Moment hierarchy for the spin-1/2 anisotropic XY model on a planar tiling (5⁴; 5².8), J = (1, 1, 1), η = 0.25

Spins 1/2 with Pauli matrices X, Y, Z sit on an infinite planar tiling with the polygons (5⁴; 5².8) around its vertices. Its 2D cell has nine sites (A, B1 to B4, C1 to C4), and C3(0,−1) is C3 shifted by (0,−1) cells. Each cell's 14 bonds form three symmetry classes:
class 1, J₁ = 1: B1–C2, B1–C4, B2–C1, B2–C3(0,−1), B3–C1, B3–C2(1,0), B4–C3, B4–C4(1,1) (making octagons)
class 2, J₂ = 1: B1–B2, B3–B4 (making dimers)
class 3, J₃ = 1: A–C1, A–C2, A–C3, A–C4(0,1) (making four-arm stars)
H = Σ J (XᵢXⱼ + η YᵢYⱼ) counts each bond once, with η = 0.25. Bound the ground-state energy per site, e.

Bounds and proved ranges are rounded outwards (lower ends down, upper ends up). Gaps and percentages come from the printed numbers.

Let x₁, x₂, x₃ be the means of ⟨XX⟩ over each class and y₁, y₂, y₃ those of ⟨YY⟩ over each class. Then e = (8/9)x₁ + (2/9)x₂ + (4/9)x₃ + (2/9)y₁ + (1/18)y₂ + (1/9)y₃. One bond splits into blocks with ZZ = −1 and 1, with levels −1.25, 1.25, −0.75, 0.75. Term by term, e ≥ −(14/9) × 1.25 > −1.9445.

Any state bounds e from above. These repeat a unit along the given cell vectors, perhaps with commuting or disjoint gates on top, so that interval arithmetic can evaluate them on the infinite lattice.
optimized unit | repeated by | e ≤
18 unentangled spins | (1,1) (1,−1) | −1.1183
nine spins with 14 commuting gates exp(−iθSᶻSᶻ), one a bond, in local axes | (1,0) (0,1) | −1.1291
two 9-site clusters | (1,1) (1,−1) | −1.1276
two 9-site clusters joined by three 4-site and two 3-site gates | (1,1) (1,−1) | −1.1328

The matrix ⟨P†Q⟩ over any list of operators is positive semidefinite in every state. A ground state averaged over symmetries keeps its energy, so entries can be equated under translations and 8 point operations, and many vanish or coincide by spin symmetries and time reversal. Optimizing over the remaining entries, or moments, is a semidefinite program, whose dual certificate is verified in interval arithmetic. Lists are centred on A, B1 and C1, with 1 included, and reach is the sum of an operator's sites' distances from the centre, in bonds. For example, with A, C1, C2, C3 as sites 0 to 3, the matrix's real part includes
P \ Q | X₀ | X₁ | X₂ | iZ₀Y₂ | iZ₀Y₃
X₀ | 1 | x₃ | x₃ | y₃ | y₃
X₁ | x₃ | 1 | ⟨X₁X₂⟩ | 0 | 0
X₂ | x₃ | ⟨X₁X₂⟩ | 1 | −⟨Z₀Z₂⟩ | 0
iZ₀Y₂ | y₃ | 0 | −⟨Z₀Z₂⟩ | 1 | ⟨Y₂Y₃⟩
iZ₀Y₃ | y₃ | 0 | 0 | ⟨Y₂Y₃⟩ | 1

rung | operators added (how many at each centre) | moments | e ≥ | relative gap to −1.1328 | seconds
1 | X, Y, Z to reach 1 (15+12+12); H's own bond strings to reach 1 (8+6+6) | 27 | −1.6035 | 42% | <0.1
2 | X, Y, Z to reach 2 (39+30+33); H's own bond strings to reach 5 (48+42+44) | 338 | −1.3586 | 20% | 0.2
3 | other Pauli strings on bonds to reach 1 (28+21+21) | 416 | −1.3167 | 16% | 0.2
4 | products of spins two steps apart to reach 2 (126+81+90) | 1319 | −1.1589 | 2.3% | 1
5 | three-spin products to reach 2 (162+81+81) | 1319 | −1.1453 | 1.1% | 1
6 | H's own bond strings to reach 8 (80+86+84); other Pauli strings on bonds to reach 4 (112+77+84); products of spins two steps apart to reach 3 (198+117+126); three-spin products to reach 3 (378+243+270) | 3784 | −1.1368 | 0.35% | 18
Three-spin products live on connected triples.

Starting from rung 5's −1.1453, each group of operators is either dropped or extended by one shell, and the extensions' gains were used to choose rung 6:
operators | e ≥ if dropped | next reach (how many) | moments | e ≥ if extended
X, Y, Z | −1.1453 | 3 (63+60+63) | 2018 | −1.1452
H's own bond strings | −1.1744 | 6 (48+46+52) | 1443 | −1.1434
other Pauli strings on bonds | −1.1456 | 3 (84+63+70) | 2052 | −1.1423
products of spins two steps apart | −1.1600 | 3 (198+117+126) | 1781 | −1.1436
three-spin products | −1.1589 | 3 (378+243+270) | 1982 | −1.1385
Dropping H's own bond strings costs most, 0.0291 or 233% of that rung's gap. Of the extensions that were run, that of three-spin products gains most, 0.0068 or 54% of that rung's gap. Adding other Pauli strings on bonds gained 0.0419 at first, but only 0.0003 of that is lost by dropping them now.

Rung 6 raises the −1.9445 found by hand to −1.1368, with a separate certificate that isn't printed. So −1.1368 ≤ e ≤ −1.1328, which is 0.0145 to 0.0185 below the unentangled state's −1.1183. Diagonalizing 9 sites with periods (1,0) (0,1) gives an uncertified −1.1298, which the upper bound rules out for the infinite lattice. Minimizing and maximizing a mean under rung 5 and e ≤ −1.1328 bounds it too.
symmetry-averaged mean | rung 6, uncertified | best trial state | proved range
x₁ | −0.956 | −0.970 | −0.990 to −0.824
x₂ | −0.626 | −0.979 | −0.993 to 0.924
x₃ | −0.206 | −0.020 | not run
y₁ | −0.148 | −0.097 | not run
y₂ | −0.085 | −0.062 | not run
y₃ | −0.171 | −0.171 | −0.367 to 0.005
XX on A–B1 (2 steps) | 0.179 | not run | −0.008 to 0.955
XX on A–C4 (3 steps) | −0.198 | not run | −0.961 to 0.157
XX on A–A(1,0) (4 steps) | 0.199 | not run | no restriction
XX on A–B1(1,0) (4 steps) | 0.192 | not run | not run

At other values of η, rung 5 and a state with commuting gates, its repeating unit and angles chosen afresh for each row, give these bounds, beside some of the rung's uncertified means:
η | e ≥ | e ≤ | relative gap | y₁ | y₂ | y₃ | XX on A–B1
−0.35 | −1.1863 | −1.1524 | 2.9% | 0.34 | 0.22 | 0.30 | 0.27
−0.15 | −1.1222 | −1.1176 | 0.41% | 0.11 | 0.06 | 0.11 | 0.29
0.05 | −1.1122 | −1.1118 | 0.036% | −0.03 | −0.01 | −0.03 | 0.29
0.45 | −1.2326 | −1.1780 | 4.6% | −0.40 | −0.24 | −0.32 | 0.27
0.65 | −1.3564 | −1.2516 | 8.4% | −0.49 | −0.31 | −0.39 | 0.25
1.05 | −1.6602 | −1.4817 | 12% | −0.61 | −0.39 | −0.43 | 0.21